Interstitial ordering on the tetragonal lattice of chains, with V₁, V₂, V₃′ and W

The infinite tetragonal lattice of chains consists of the integer points (x, y, z), with metric R² = 3x² + 3y² + z². Each site has an occupation n = 0 or 1, and H = Σ V nᵢnⱼ + Σ W nᵢnⱼnₖ, counting each pair once, with couplings labelled by symmetry class. The particles model guest atoms in the parallel tunnels of a framework, ignoring any lower symmetry of the host. W acts on every image of the right triangle (0,0,0), (1,0,0), (0,0,1) (8 per site).

class | R² | example | pairs per site
1 | 1 | (0,0,0) to (0,0,1) | 1
2 | 3 | (0,0,0) to (1,0,0) | 2
3′ | 4 | (0,0,0) to (0,0,2), Δz = ±2 | 1

Bound the least energy per site E₀ at each filling θ from 0 to 1, for (V₁, V₂, V₃′, W) = (8, 4, 2, 1), (−6, −2, 2, 1), (6, 6, 4, 3), (5, −2, 1, 1) and (6, 2, 5, −1).

With spatial averages θ = ⟨n⟩, P = ⟨nᵢnⱼ⟩ and T = ⟨nᵢnⱼnₖ⟩, the energy per site is E = V₁P₁ + 2V₂P₂ + V₃′P₃′ + 8WT. An inequality that holds in every state of a small cluster can be averaged over all the cluster's symmetry images. That makes it a linear constraint on these moments in any configuration, periodic or not. Below, a, b, c, … are the values on a cluster's sites, in order, and brackets give the classes of their pairs. Coexisting domains of two structures attain the chord between their points (θ, E). Kanamori's method proves a chord to be E₀ by writing E minus the chord as a sum of nonnegative terms.

For (8, 4, 2, 1), E = 8P₁ + 8P₂ + 2P₃′ + 8T. A search of periodic cells suggests these structures, with moments (θ, P₁, P₂, P₃′, T):
I: the empty lattice; (0, 0, 0, 0, 0); E = 0
II: particles only where x + y − z ≡ 0 mod 3 (3-site cell); (1/3, 0, 0, 0, 0); E = 0
III: particles only where x + y + z ≡ 0 mod 2 (2-site cell); (1/2, 0, 0, 1/2, 0); E = 1
IV: vacancies only where x + y − z ≡ 0 mod 3 (3-site cell); (2/3, 1/3, 1/3, 1/3, 1/6); E = 22/3
V: vacancies only where 2x + 2y + z ≡ 0 mod 4 (4-site cell); (3/4, 1/2, 1/2, 1/2, 1/4); E = 11
VI: the full lattice; (1, 1, 1, 1, 1); E = 26

Chord I–II is exact, as E = 8P₁ + 8P₂ + 2P₃′ + 8T ≥ 0.
On the straight row a (0,0,0), b (0,0,1), c (0,0,2) [ab, bc in class 1; ac in 3′], the integer N = a+b+c has ⟨N⟩ = 3θ and ⟨N²⟩ = 3θ + 4P₁ + 2P₃′, so (N−1)(N−2) ≥ 0 gives L₁ = 1 − 3θ + 2P₁ + P₃′ ≥ 0.
Chord II–III is exact, as E − (6θ − 2) = 2L₁ + 4P₁ + 8P₂ + 8T ≥ 0.
On (0,0,0), (1,0,0) [in class 2], L₂ = ⟨(1−a)(1−b)⟩ = 1 − 2θ + P₂ ≥ 0.
On (0,0,0), (0,0,1) [in class 1], L₃ = ⟨(1−a)(1−b)⟩ = 1 − 2θ + P₁ ≥ 0.
On the rectangle a (0,0,0), b (1,0,0), c (0,0,1), d (1,0,1), add these lines, whose means follow the arrows:
  −(a + b + c + d) → −4θ
  abc + abd + acd + bcd → 4T
Over 2⁴ states the least sum is −2, so L₄ = 1 − 2θ + 2T ≥ 0.
Chord III–IV is exact, as E − (38θ − 18) = 2L₁ + 8L₂ + 4L₃ + 4L₄ ≥ 0.
On (0,0,0), (0,0,2) [in class 3′], L₅ = ⟨(1−a)(1−b)⟩ = 1 − 2θ + P₃′ ≥ 0.
Chord IV–V is exact, as E − (44θ − 22) = 8L₂ + 8L₃ + 4L₄ + 2L₅ ≥ 0.
On (0,0,0), (1,0,0), (0,0,1) [ac in 1; ab in 2; abc in T], L₆ = ⟨a(1−b)(1−c)⟩ = θ − P₁ − P₂ + T ≥ 0.
Chord V–VI is exact, as E − (60θ − 34) = 16L₂ + 16L₃ + 2L₅ + 8L₆ ≥ 0.

So at chemical potential μ the ground state has θ = 1/3 for 0 < μ < 6, θ = 1/2 for 6 < μ < 38, θ = 2/3 for 38 < μ < 44 and θ = 3/4 for 44 < μ < 60. A linear program at fixed θ also bounds E₀, starting from the range that the one-site moment leaves each term alone (Fréchet's inequalities). The table gives its bound at the θ of II, III, IV and V as larger clusters are admitted, and the worst gap there, relative to the 9/2 by which III beats a random arrangement with the same θ, which has E = 11/2.

θ | 1/3 | 1/2 | 2/3 | 3/4 | gap
each term alone (Fréchet) | 0 | 0 | 6 | 11 | 30%
plus L on ≤ 3 sites | 0 | 1 | 6 | 11 | 30%
plus L on ≤ 4 sites | 0 | 1 | 22/3 | 11 | 0

For (−6, −2, 2, 1), E = −6P₁ − 4P₂ + 2P₃′ + 8T. The candidates are:
I: θ = 0, E = 0
VII: particles only where x + y ≡ 0 mod 2 (2-site cell); (1/2, 1/2, 0, 1/2, 0); E = −2
VIII: vacancies only where 3x + 3y + z ≡ 0, 1 mod 6 (6-site cell); (2/3, 1/2, 1/3, 1/3, 1/6); E = −7/3
V: θ = 3/4, E = −2
VI: θ = 1, E = 0

On a (0,0,−1), b (0,0,0), c (1,0,0), d (0,0,1) [ab, bd in 1; bc in 2; ad in 3′; abc, bcd in T], L₇ = ⟨abcd + ad(1−b) + b(1−a)(1−c)(1−d)⟩ = θ − 2P₁ − P₂ + P₃′ + 2T ≥ 0.
Chord I–VII is exact, as E + 4θ = 2L₆ + 2L₇ + 2T ≥ 0.
Chord VII–VIII is exact, as E − (−2θ − 1) = L₄ + 2L₆ + 2L₇ ≥ 0.
Chord VIII–V is exact, as E − (4θ − 5) = 2L₂ + L₄ + 2L₅ + 6L₆ ≥ 0.
Chord V–VI is exact, as E − (8θ − 8) = 4L₂ + 2L₃ + 2L₅ + 8L₆ ≥ 0.
So θ = 1/2 for −4 < μ < −2, θ = 2/3 for −2 < μ < 4 and θ = 3/4 for 4 < μ < 8. At θ = 2/3 the linear program's bound, with Fréchet's inequalities always kept, drops from −7/3 to −8/3 without L₄ and −3 without L₆. No other single L matters there.

For (6, 6, 4, 3), E = 6P₁ + 12P₂ + 4P₃′ + 24T. The candidates are:
I: θ = 0, E = 0
II: θ = 1/3, E = 0
IX: particles only where 2x + 2y + z ≡ 0, 1 mod 4 (4-site cell); (1/2, 1/4, 0, 0, 0); E = 3/2
IV: θ = 2/3, E = 34/3
V: θ = 3/4, E = 17
VI: θ = 1, E = 46

Chord I–II is exact, as E = 6P₁ + 12P₂ + 4P₃′ + 24T ≥ 0.
Chord II–IX is exact, as E − (9θ − 3) = 3L₁ + 12P₂ + P₃′ + 24T ≥ 0.
Chord IX–IV is exact, as E − (59θ − 28) = 3L₁ + 12L₂ + 12L₄ + L₅ ≥ 0.
Chord IV–V is exact, as E − (68θ − 34) = 12L₂ + 6L₃ + 12L₄ + 4L₅ ≥ 0.
Chord V–VI is exact, as E − (116θ − 70) = 36L₂ + 30L₃ + 4L₅ + 24L₆ ≥ 0.
So θ = 1/3 for 0 < μ < 9, θ = 1/2 for 9 < μ < 59, θ = 2/3 for 59 < μ < 68 and θ = 3/4 for 68 < μ < 116. At θ = 1/2 the linear program's bound drops from 3/2 to 0 without L₁. No other single L matters there.

For (5, −2, 1, 1), E = 5P₁ − 4P₂ + P₃′ + 8T. The candidates are:
I: θ = 0, E = 0
X: particles only where z ≡ 0 mod 3 (3-site cell); (1/3, 0, 1/3, 0, 0); E = −4/3
XI: particles only where z ≡ 0 mod 2 (2-site cell); (1/2, 0, 1/2, 1/2, 0); E = −3/2
V: θ = 3/4, E = 3
VI: θ = 1, E = 10

Chord I–X is exact, as E + 4θ = 4L₆ + 9P₁ + P₃′ + 4T ≥ 0.
Chord X–XI is exact, as E − (−θ − 1) = L₁ + 4L₆ + 7P₁ + 4T ≥ 0.
On a (0,0,−1), b (0,0,0), c (1,0,0), d (0,0,1) [bc in 2; ad in 3′; abc, bcd in T], L₈ = ⟨abcd + (1−a)(1−c)(1−d) + c(1−a)(1−b)(1−d)⟩ = 1 − 2θ − P₂ + P₃′ + 2T ≥ 0.
Chord XI–V is exact, as E − (18θ − 21/2) = 8L₃ + (3/2)L₄ + 3L₆ + L₈ ≥ 0.
Chord V–VI is exact, as E − (28θ − 18) = 4L₂ + 13L₃ + L₅ + 8L₆ ≥ 0.
So θ = 1/3 for −4 < μ < −1, θ = 1/2 for −1 < μ < 18 and θ = 3/4 for 18 < μ < 28.

For (6, 2, 5, −1), E = 6P₁ + 4P₂ + 5P₃′ − 8T. The candidates are:
I: θ = 0, E = 0
II: θ = 1/3, E = 0
IX: θ = 1/2, E = 3/2
VI: θ = 1, E = 7

On the sites of L₈, L₉ = ⟨abd(1−c) + ad(1−b) + bc(1−a)(1−d)⟩ = P₂ + P₃′ − 2T ≥ 0.
Chord I–II is exact, as E = 4L₉ + 6P₁ + P₃′ ≥ 0.
On the sites of L₇, L₁₀ = ⟨abd(1−c) + c(1−a)(1−d) + (1−a)(1−b)(1−c)(1−d)⟩ = 1 − 3θ + 2P₁ + P₂ + P₃′ − 2T ≥ 0.
Chord II–IX is exact, as E − (9θ − 3) = L₁ + 2L₉ + 2L₁₀ ≥ 0.
Chord IX–VI is exact, as E − (11θ − 4) = L₅ + L₉ + 3L₁₀ ≥ 0.
So θ = 1/3 for 0 < μ < 9 and θ = 1/2 for 9 < μ < 11. At θ = 1/3 the linear program's bound drops from 0 to −2/3 without L₉. No other single L matters there.

The searches whose results were kept took 1 s.